A particle in a heptomino

A · · ·
B C D E
F · · G

A to G are unit squares. Bound the lowest eigenvalue λ of the continuum −∇² in the lettered region, with ψ = 0 on its walls. Then bound the probabilities of some well-occupied squares.

Bounds, including those on probabilities, are rounded outwards (lower ones down, upper ones up). Gaps and the probabilities' ranges come from the printed bounds.

Enlarging the region lowers λ, so the enclosing 4×3 box gives λ ≥ π²(1/16 + 1/9) ≥ 1.713. Rounding it into a disc of the same area 7 also lowers it (Faber–Krahn), so λ ≥ 2.4048²π/7 ≥ 2.595. Along a wall-to-wall chord of length ℓ, the kinetic energy is at least π²/ℓ² per unit probability. Summed over the axis-parallel chords through a point, 1/ℓ² is 1/16 + 1/9 = 25/144 in B; 1/16 + 1/4 = 5/16 in E; 1/16 + 1 = 17/16 in C and D; 1/9 + 1 = 10/9 in A and F; 1/4 + 1 = 5/4 in G. So λ ≥ 25π²/144 ≥ 1.713.

The inscribed 4×1 rectangle BCDE gives λ ≤ 17π²/16 ≤ 10.49. A better trial state mixes the normalized ground states of three rectangles, each extended by zero: u₁ on BCDE (4×1, level 10.49), u₂ on ABF (1×3, level 10.97) and u₃ on EG (1×2, level 12.34). Where they overlap, (∫uᵢuⱼ, ∫∇uᵢ·∇uⱼ) is (0.171, 0.295) for u₁u₂; (0.144, 0.445) for u₁u₃. These are rounded to the safe side, and ψ = 10u₁ + 8u₂ + 3u₃ has ∫ψ² ≥ 209 and ∫|∇ψ|² ≤ 1936.04, so λ ≤ 9.264.

Hersch's method gives each shared edge its own number p, and adds p∫ψ² over that edge to the energy on one side and −p∫ψ² on the other, which changes nothing in total. Each square then separates into intervals with these Robin coefficients at their ends (∞ at walls), and λ is at least the lowest square's level. The table gives each interval's two coefficients and its ground state, with rounded constants and coordinates measured within the square, and adds up the exact levels, each rounded down.

square | x ends: ground state | y ends: ground state | level ≥
A | (∞, ∞): sin(πx) | (−1.7, ∞): sinh(1.55(1−y)) | 9.86 − 2.42 = 7.44
B | (∞, 1.5): sin(2.17x) | (1.7, 1.7): cos(1.62y − 0.81) | 4.72 + 2.62 = 7.34
C | (−1.5, 1.4): cosh(1.51(1−x) + 1.7) | (∞, ∞): sin(πy) | −2.27 + 9.86 = 7.59
D | (−1.4, 0): cosh(1.54(1−x)) | (∞, ∞): sin(πy) | −2.36 + 9.86 = 7.50
E | (0, ∞): cos(πx/2) | (1.7, ∞): sin(2.22(1−y)) | 2.46 + 4.94 = 7.40
F | (∞, ∞): sin(πx) | (∞, −1.7): sinh(1.55y) | 9.86 − 2.42 = 7.44
G | (∞, ∞): sin(πx) | (∞, −1.7): sinh(1.55y) | 9.86 − 2.42 = 7.44

Hence λ ≥ 7.34, set by B. Subdividing tightens this. Each row below uses the optimal p on its grid for the lower bound, and Rayleigh–Ritz with piecewise biquadratic functions for the upper one. Graded parts grow as 1:3:5:… from both ends.

parts per side | numbers p | functions | lower | upper | gap/upper | time
1 | 6 | 13 | 7.42 | 8.31 | 11% | 9 ms
2 equal | 40 | 81 | 7.52 | 8.17 | 8.0% | 10 ms
4 equal | 192 | 385 | 7.77 | 8.10 | 4.1% | 30 ms
8 equal | 832 | 1665 | 7.92 | 8.07 | 1.9% | 90 ms
8 graded | 832 | 1665 | 7.990 | 8.057 | 0.83% | 90 ms
16 graded | 3456 | 6913 | 8.034 | 8.054 | 0.25% | 0.4 s

The certificate's 7.34 closes 87% of the gap between Faber–Krahn's 2.595 and the upper bound 8.054.

Add a potential ±v where the ground state has probability P. As a trial state it gives λ(±v) ≤ λ ± vP, so with λ ≤ 8.054, Hersch's lower bounds on λ(+v) and λ(−v) confine P.

place | v | λ(+v) ≥ | λ(−v) ≥ | proved range of P | best trial state
B | 1 | 8.617 | 7.375 | 56.3% to 67.9% | 62.5%
C | 1 | 8.192 | 7.812 | 13.8% to 24.2% | 18.8%
A | 2 | 8.161 | 7.812 | 5.3% to 12.1% | 8.4%